Ground-state bootstrap of coupled anharmonic modes

On the whole of ℝ², with ħ = 1, H = ½(p_x² + p_y²) + V and
  V = −0.5x² + x⁴ + y⁴ − 2x³ − xy².
Bound the ground energy E₀ on both sides.

Bounds, including derived ones, are rounded outwards (lower ones down, upper ones up). Widths, growth factors and percentages come from the printed numbers, and keep two significant digits.

The ground state is invariant under y → −y. The partial derivatives of V are
  V_x = 4x³ − 6x² − y² − x
  V_y = 4y³ − 2xy
Stationarity, ⟨[H, O]⟩ = 0, gives
  O = xp_x: ⟨p_x²⟩ = 4⟨x⁴⟩ − 6⟨x³⟩ − ⟨xy²⟩ − ⟨x²⟩
  O = yp_y: ⟨p_y²⟩ = 4⟨y⁴⟩ − 2⟨xy²⟩
  O = p_x: 4⟨x³⟩ − 6⟨x²⟩ − ⟨y²⟩ − ⟨x⟩ = 0
So E₀ = ⟨ε⟩, with ε = 3x⁴ + 3y⁴ − 5x³ − 2.5xy² − x².

Every state has ⟨O†O⟩ ≥ 0, and the ground state also has ⟨O†[H, O]⟩ ≥ 0, as O cannot lower its energy. For O = ∂_x + W, with a polynomial W, these are ⟨P⟩ ≥ 0 and ⟨N⟩ ≥ 0, where
  P = xV_x + W² − W_x, N = ½V_xx − 2WV_x + 0.5|∇W|², and likewise in the other variables.

From below:
  O = ∂_x − 1.5 − x + 1.3x² − 0.3y²: P₁ = 5.69x⁴ − 0.78x²y² + 0.09y⁴ − 8.6x³ − 0.4xy² − 3.9x² + 0.9y² + 0.4x + 3.25
  O = ∂_y + 0.6y: P₂ = 4y⁴ − 2xy² + 0.36y² − 0.6
  ε − 0.5P₁ − 0.5P₂ = 0.155x⁴ + 0.39x²y² + 0.955y⁴ − 0.7x³ − 1.3xy² + 0.95x² − 0.63y² − 0.2x − 1.325
This equals −1.85 + vᵀGv, where the positive pivots of G's Gaussian elimination show that it is a sum of squares:
  v = (y², x², x, 1), G = [0.955, 0.195, −0.65, −0.315; 0.195, 0.155, −0.35, −0.02; −0.65, −0.35, 0.99, −0.1; −0.315, −0.02, −0.1, 0.525], pivots ≈ 0.96, 0.12, 0.14, 0.017
Hence E₀ ≥ −1.85.

From above:
  O = ∂_x + 1.9x: N₃ = −15.2x⁴ + 22.8x³ + 3.8xy² + 9.8x² − 6x + 1.305
  O = ∂_y + 2.2y: N₄ = −17.6y⁴ + 8.8xy² + 6y² − x + 2.42
  −ε − 0.3N₃ − 0.2N₄ − V_x = 1.56x⁴ + 0.52y⁴ − 5.84x³ − 0.4xy² + 4.06x² − 0.2y² + 3x − 0.8755
This equals −1.4 + vᵀGv:
  v = (y², x², x, 1), G = [0.52, 0, −0.2, −0.1; 0, 1.56, −2.92, −0.8; −0.2, −2.92, 5.66, 1.5; −0.1, −0.8, 1.5, 0.5245], pivots ≈ 0.52, 1.6, 0.12, 0.084
Hence E₀ ≤ 1.4.

Give weight 1 to x and y and weight 2 to each momentum. Both conditions, for all O up to a total weight, and stationarity, for products of two such O, form a semidefinite program in the moments. Its least and greatest ⟨H⟩ bound E₀, and its duals are checked exactly. The width between the bounds is relative to the zero-point energy, E₀ − min V ≈ 2.40.

constraints | free moments | lower | upper | width | seconds
⟨V⟩ with position moments only | 8 | −3.6436 | none | — | 0.02
weight 2, without ⟨O†[H, O]⟩ ≥ 0 | 7 | −1.79 | none | — | 0.03
weight 2 (8 operators) | 10 | −1.79 | 0.63 | 1.0 | 0.04
weight 3 (16 operators) | 20 | −1.261 | −0.95 | 0.13 | 0.07
weight 4 (30 operators) | 30 | −1.24159 | −1.224 | 0.0073 | 0.2
weight 5 (50 operators) | 48 | −1.2412396 | −1.241139 | 4.2×10⁻⁵ | 0.7
weight 6 (80 operators) | 65 | −1.24123661 | −1.24123615 | 1.9×10⁻⁷ | 3

Trial states give E₀ ≤ −1.2322 (Hartree product) and E₀ ≤ −1.24123655 (44 oscillator states a variable). The bootstrap's upper bound passes the first at weight 5.

With constraints left out at weight 5, each bound's distance from the opposite end of the best interval, [−1.24123661, −1.24123655], grows by the factor in brackets:

restriction | lower | upper
momenta appear in no product | −1.264 (×7500) | −0.29 (×9700)
no product of two momenta | −1.24149 (×83) | −1.2342 (×72)
⟨O†O⟩ only without momenta | −1.24172 (×160) | −1.220 (×220)
⟨O†[H, O]⟩ ≥ 0 only to weight 4, stationarity kept | −1.24159 (×120) | −1.224 (×180)
no O of weight 5 acts on y | −1.24136 (×40) | −1.231 (×100)

The same constraints bound other means. The further columns are uncertified.

mean of | certified at weight 5 | a loose optimum at weight 2, without ⟨O†[H, O]⟩ ≥ 0 | Hartree product state
x | [1.48807, 1.48811] | 1.54 | 1.49
x² | [2.40049, 2.40056] | 2.53 | 2.40
y² | [0.46606, 0.46610] | 0.86 | 0.46
x²y² | [1.16926, 1.16938] | 2.17 | 1.11
x⁴ | [7.28041, 7.28066] | 7.95 | 7.28
p_x² | [1.47391, 1.47405] | 1.55 | 1.48

The covariance of x² and y² is in [0.05035, 0.05061], so they are correlated. O = y + 0.17xy − 0.03x²y − 0.14y³ has zero mean, ⟨O[H, O]⟩ ≤ 0.5133 and ⟨O²⟩ ≥ 0.4993, so E₁ − E₀ ≤ 1.029 (diagonalization gives 1.023). A Gaussian with variances 0.16 and 0.39, centred at (1.5, 0), gives E₀ ≤ −1.122, above the best upper bound by 5.0% of the zero-point energy.